SU(3) electrons at fillings 1/3, 2/3 and 5/3 of the n = 1 Landau level, near a stronger dielectric

Electrons with three degenerate flavours on the infinite plane are confined to the n = 1 Landau level, with ν particles per flux quantum. Lengths are in magnetic lengths ℓ, and energies in e²/ℓ. A half-space with 9 times the host's permittivity begins at distance 2, which gives each unit charge an image −0.8. The pair potential is v(r) = 1/r − 0.8/√(r² + 16), with transform v̂(k) = 2π(1 − 0.8 exp(−4k))/k. The level's form factor is F = 1 − (1/2)x, with x = k². We bound ε, the least interaction energy per particle less the uniform mean field, over all flavour states, in this projected model.

Bounds are rounded outwards: lower ones and their terms down, and upper ones (the trial states' energies) up. Gaps and percentages come from the printed numbers.

The guiding centres Rⱼ have a structure factor s = ⟨|Σⱼ exp(ik·Rⱼ)|²⟩/N ≥ 0, averaged over angles and without the mean density's peak. Write x = k² and [f] = ∫s f exp(−x/2) dx. A particle has on average aₘ = 2ν − 2(−1)ᵐ + [Lₘ] ≥ 0 partners of relative angular momentum m, with Laguerre's Lₘ(x). Swapping a pair's flavours gives −(−1)ᵐ, so the SU(3) generators' structure factor, also nonnegative, has moments [Lₘ]′ = 16/3 − (4/3)aₘ for even m and −16/3 + (2/3)aₘ for odd m. Pairs of holes can't be negative in number either, so aₘ ≥ 16 − 24/ν for odd m and 8 − 12/ν for even m. With U = (1 − (1/2)x)² v̂/(4π), ε = ε₀ + [U]/2, where ε₀ = −½∫U exp(−x/2) dx = −0.38341, rounded down. Since s ≥ 0, any W ≤ U has [W] ≤ [U], and any Y ≥ 0 has [Y] ≥ 0. A certificate is a W whose moment the constraints bound from below. Interval arithmetic proves each inequality for all x > 0.

ν = 1/3.
W = (37/375)L₀ + 0.097L₂ + 0.013L₃ = 313/1500 − 0.233x + 0.136x²/2 − 0.013x³/6 ≤ U
Y = 0.001L₀ ≥ 0

x | 0.5 | 1 | 2.2 | 4 | 8.8 | 15
U | 0.3789 | 0.1232 | 0.0034 | 0.2499 | 1.948 | 5.454
W | 0.1089 | 0.0415 | 0.0021 | 0.2260 | 1.948 | 4.701
Y | 0.0010 | 0.0010 | 0.0010 | 0.0010 | 0.0010 | 0.0010

So [W] − [Y]′ = 0.36 − (313/750)ν + 0.1a₀ + 0.097a₂ + 0.013a₃, and ε ≥ −0.38341 + 0.11044 = −0.27297.

ν = 2/3.
W = 0.091L₀ + 0.089L₂ + 0.008L₃ = 0.188 − 0.202x + 0.113x²/2 − 0.008x³/6 ≤ U

x | 0.5 | 1 | 2.1 | 4 | 7 | 12.7
U | 0.3789 | 0.1232 | 0.0009 | 0.2499 | 1.181 | 4.016
W | 0.1010 | 0.0412 | 0.0006 | 0.1987 | 1.085 | 4.004

So [W] = 0.344 − 0.376ν + 0.091a₀ + 0.089a₂ + 0.008a₃, and ε ≥ −0.38341 + 0.04666 = −0.33675.

ν = 5/3. No short certificate was found that gains much.

Upper bounds come from Hartree–Fock states with full flavours and one partly filled. Uniform occupation f of a flavour gives its particles fε₀.

State | ν = 1/3 | ν = 2/3 | ν = 5/3
uniform occupation | −0.1278 | −0.2556 | −0.3322
stripes | −0.2236 (period 5) | −0.3035 (period 5) | −0.3514 (period 5)
triangular Wigner crystal | −0.2325 | −0.3079 (of holes) | −0.3532 (of holes)
triangular crystal of 2-particle bubbles | −0.2288 | −0.3061 (of holes) | −0.3524 (of holes)
triangular crystal of 3-particle bubbles | −0.1985 | −0.2909 (of holes) | −0.3464 (of holes)

Optimized lower bounds follow, first from the pair constraints up to a given m, and last with one group of them left out.

Constraints | ν = 1/3 | ν = 2/3 | ν = 5/3 | Time
s ≥ 0 alone | −0.3835 | −0.3835 | −0.3835 | –
m ≤ 1 | −0.3835 | −0.3835 | −0.3835 | 0.07 s
m ≤ 3 | −0.2696 | −0.3366 | −0.3835 | 0.1 s
m ≤ 5 | −0.2689 | −0.3366 | −0.3835 | 0.2 s
m ≤ 7 | −0.2686 | −0.3365 | −0.3835 | 0.1 s
m ≤ 11 | −0.2683 | −0.3364 | −0.3835 | 0.2 s
m ≤ 15 | −0.2683 | −0.3364 | −0.3835 | 0.3 s
m ≤ 19 | −0.2683 | −0.3364 | −0.3835 | 0.4 s
m ≤ 19 without aₘ ≥ 0 | −0.3835 | −0.3835 | −0.3835 | –
m ≤ 19 without the flavour channel | −0.2683 | −0.3364 | −0.3835 | –
m ≤ 19 without hole pairs | – | – | −0.3835 | –

With gaps relative to the best trial energy:
At ν = 1/3, −0.2683 ≤ ε ≤ −0.2325 (15%); at maximal polarization, the pair constraints of the one partly filled flavour give ε ≥ −0.2679.
At ν = 2/3, −0.3364 ≤ ε ≤ −0.3079 (9.3%); at maximal polarization, the pair constraints of the one partly filled flavour give ε ≥ −0.3257.
At ν = 5/3, −0.3835 ≤ ε ≤ −0.3532 (8.6%); at maximal polarization, the pair constraints of the one partly filled flavour give ε ≥ −0.3604.

The first amplitudes at the relaxations' optima are uncertified, and 0 means under 0.0005. They're left out for ν = 5/3.

m | 0 | 1 | 2 | 3 | 4 | 5 | 6 | 7
pseudopotential Vₘ | 0.442 | 0.258 | 0.301 | 0.174 | 0.130 | 0.104 | 0.0879 | 0.0762
ν = 1/3: aₘ with pair constraints | 0 | 0.08 | 0 | 0 | 0 | 5.22 | 0.88 | 0
in the best trial state | 0 | 0.28 | 0 | 1.40 | 0 | 2.08 | 0 | 1.52
ν = 2/3: aₘ with pair constraints | 0 | 2.35 | 0 | 0 | 3.51 | 2.34 | 0 | 0
in the best trial state | 0 | 2.14 | 0 | 2.70 | 0 | 3.04 | 0 | 2.76